Band minimum with Rashba spin–orbit coupling and a Zeeman term, in a hexagonal lattice with plane group p6mm

A spin-½ particle in the infinite plane has H = p² + p₁σy − p₂σx + 0.1 σz + V, where p₁ and p₂ are the components of −i∇ along ∇x and across it (on the side of ∇y), and

V = −0.3 C₁ − 0.1 C₂ − 0.05 C₃
C₁ = cos x + cos y + cos(x − y)
C₂ = cos 2x + cos 2y + cos(2x − 2y)
C₃ = cos(3x − 2y) + cos(3x − y) + cos(2x − 3y) + cos(2x + y) + cos(x − 3y) + cos(x + 2y)

The coordinates are the phases bᵢ·r of the cell's reciprocal basis, so ∇² = ∂x² + ∂x∂y + ∂y², with energies in units of ħ²b₁²/2m. Reciprocal vectors G = (h, j) have integer entries, and |G|² = h² + hj + j². Bound its least energy E₁ over all Bloch vectors.

Bounds are rounded outwards (lower ones down, upper ones up), and squared distances are rounded up. Percentages come from the printed numbers.

Term by term, V ≥ v = −(0.3×3 + 0.1×3 + 0.05×6) = −1.5. First bound E₀, the least energy of p² + V, whose eigenfunction is positive and so fully symmetric.

function | t = p² | mean square
f₁ = 1 | 0 | 1
f₂ = cos x + cos y + cos(x − y) | 1 | 3/2
f₃ = cos(2x − y) + cos(x − 2y) + cos(x + y) | 3 | 3/2
f₄ = cos 2x + cos 2y + cos(2x − 2y) | 4 | 3/2
f₅ = cos(3x − 2y) + cos(3x − y) + cos(2x − 3y) + cos(2x + y) + cos(x − 3y) + cos(x + 2y) | 7 | 3
f₆ = cos 3x + cos 3y + cos(3x − 3y) | 9 | 3/2
f₇ = cos(4x − 2y) + cos(2x − 4y) + cos(2x + 2y) | 12 | 3/2
f₈ = cos(4x − 3y) + cos(4x − y) + cos(3x − 4y) + cos(3x + y) + cos(x − 4y) + cos(x + 3y) | 13 | 3

C₁f₁ = f₂
C₂f₁ = f₄
C₃f₁ = f₅
Vf₁ = −0.3 f₂ − 0.1 f₄ − 0.05 f₅
C₁f₂ = (3/2) f₁ + f₂ + f₃ + (1/2) f₄
C₂f₂ = (1/2) f₂ + f₃ + (1/2) f₅ + (1/2) f₆
C₃f₂ = f₃ + f₄ + (1/2) f₅ + f₆ + f₇ + (1/2) f₈
Vf₂ = −0.45 f₁ − 0.35 f₂ − 0.45 f₃ − 0.2 f₄ − 0.075 f₅ − 0.1 f₆ − 0.05 f₇ − 0.025 f₈

Orthogonal to f₁ and f₂, p² + V ≥ t + v ≥ 3 − 1.5 = 1.5. So E = −0.206 is a lower bound if the Schur complement of p² + V − E on f₁ and f₂ is nonnegative. Each other function lowers that by at most the product of its couplings over t + v − E, which leaves [[a, b], [b, c]], with
a = 0.206 − 0.015/2.706 − 0.0075/5.706 ≥ 0.1991
c = 1.284 − 0.30375/1.706 − 0.06/2.706 − 0.016875/5.706 − 0.015/7.706 − 0.00375/10.706 − 0.001875/11.706 ≥ 1.0783
|b| = |−0.45 − 0.03/2.706 − 0.01125/5.706| ≤ 0.4631
As a > 0 and ac ≥ b², E₀ ≥ −0.206. From above, f₁ + u f₂ has energy (−0.9 u + 0.975 u²)/(1 + 1.5 u²), and u = 0.37 gives E₀ ≤ −0.165. More functions give −0.1929 ≤ E₀ ≤ −0.1928.

Without V the least energy is min [p² − √(p² + 0.01)] = −0.26, so E₁ ≥ −1.760. Multiplying the minimizing spinor plane wave by that eigenfunction gives E₁ ≤ E₀ − 0.26 ≤ −0.452. Completing squares, H = (p₁ + 0.5σy)² + (p₂ − 0.5σx)² − 0.5 + 0.1σz + V. A gauge field, even a matrix one, can't bring the kinetic energy below that of the spinor's modulus, so this diamagnetic inequality gives E₁ ≥ E₀ − 0.5 − 0.1 ≥ −0.793. Or give a share s of p² to the spin terms and the rest to V, and add the two parts' least energies. These rows include the best of s = 0.1, 0.2, …, 0.9:

s | spin part ≥ | lattice part ≥ | E₁ ≥
0.4 | −0.629 | −0.339 | −0.968
0.6 | −0.423 | −0.480 | −0.903
0.8 | −0.321 | −0.717 | −1.038

V's symmetries, with the spin turned to match and time reversed for each reflection, leave 1/12 of the zone, a triangle with corners Γ = (0, 0), M = (1/2, 0) and K = (1/3, 1/3). Keep 146 spinor waves, and use H ≥ p² − |p| − 1.6 on the rest, with |p| ≥ |G| − max |k|, in a Schur complement at energy 0.4, to get a lower matrix. Cut the domain into cells, and let μ be the lower matrix's least eigenvalue at k, which is at most the lowest band there. For any point c, μ − |k − c|² is concave in k, so its least value at the corners bounds the whole cell. With rounded entries, eight triangles give E₁ ≥ −0.616:

corners | μ there | c | squared distance to c | least difference
Γ, (1/4, 0), (1/6, 1/6) | −0.564, −0.583, −0.587 | (0.11, 0.1) | 0.034, 0.016, 0.012 | −0.599
(1/6, 1/6), (1/3, 1/12), (1/4, 1/4) | −0.587, −0.596, −0.600 | (0.28, 0.18) | 0.015, 0.008, 0.004 | −0.604
(1/4, 0), M, (1/6, 1/6) | −0.583, −0.600, −0.587 | (0.36, 0.07) | 0.025, 0.015, 0.029 | −0.616
(1/4, 1/4), (1/3, 1/12), (1/3, 5/24) | −0.600, −0.596, −0.602 | (0.31, 0.18) | 0.005, 0.008, 0.003 | −0.605
(1/4, 1/4), (1/3, 5/24), K | −0.600, −0.602, −0.604 | (0.31, 0.29) | 0.008, 0.006, 0.004 | −0.608
(1/3, 1/12), (5/12, 1/6), (1/3, 5/24) | −0.596, −0.602, −0.602 | (0.38, 0.15) | 0.010, 0.003, 0.003 | −0.606
(1/3, 1/12), M, (5/12, 1/6) | −0.596, −0.600, −0.602 | (0.43, 0.09) | 0.011, 0.007, 0.006 | −0.608
(1/3, 5/24), (5/12, 1/6), K | −0.602, −0.602, −0.604 | (0.37, 0.26) | 0.006, 0.007, 0.005 | −0.609

Ritz's value at K gives E₁ ≤ −0.603726. The slack is the distance to the best upper bound, as a share of E₀ − E₁ ≈ 0.411. Now bisect the worst cell repeatedly, each half keeping its parent's bound if that is better. Here the corner values and distances aren't rounded.

method | E₁ ≥ | slack | time
diamagnetic | −0.793 | 46% | –
sharing, s = 0.6 | −0.903 | 73% | –
one triangle | −0.669 | 16% | 17 ms
eight triangles | −0.615 | 2.7% | 0.2 s
30 triangles | −0.603806 | 0.019% | 0.9 s

So −0.603806 ≤ E₁ ≤ −0.603726. At Γ the band is at least −0.564, so the minimum isn't there. The spin terms gain between 1.58 and 1.59 times what they do without V. At other couplings:

spin–orbit terms times | E₀ − E₁ | without V | a near-best k
0.5 | [0.149, 0.151] | 0.103 | (0.06, 0)
1 | [0.410, 0.412] | 0.260 | (0.33, 0.33)
1.5 | [0.791, 0.793] | 0.567 | (0.25, 0)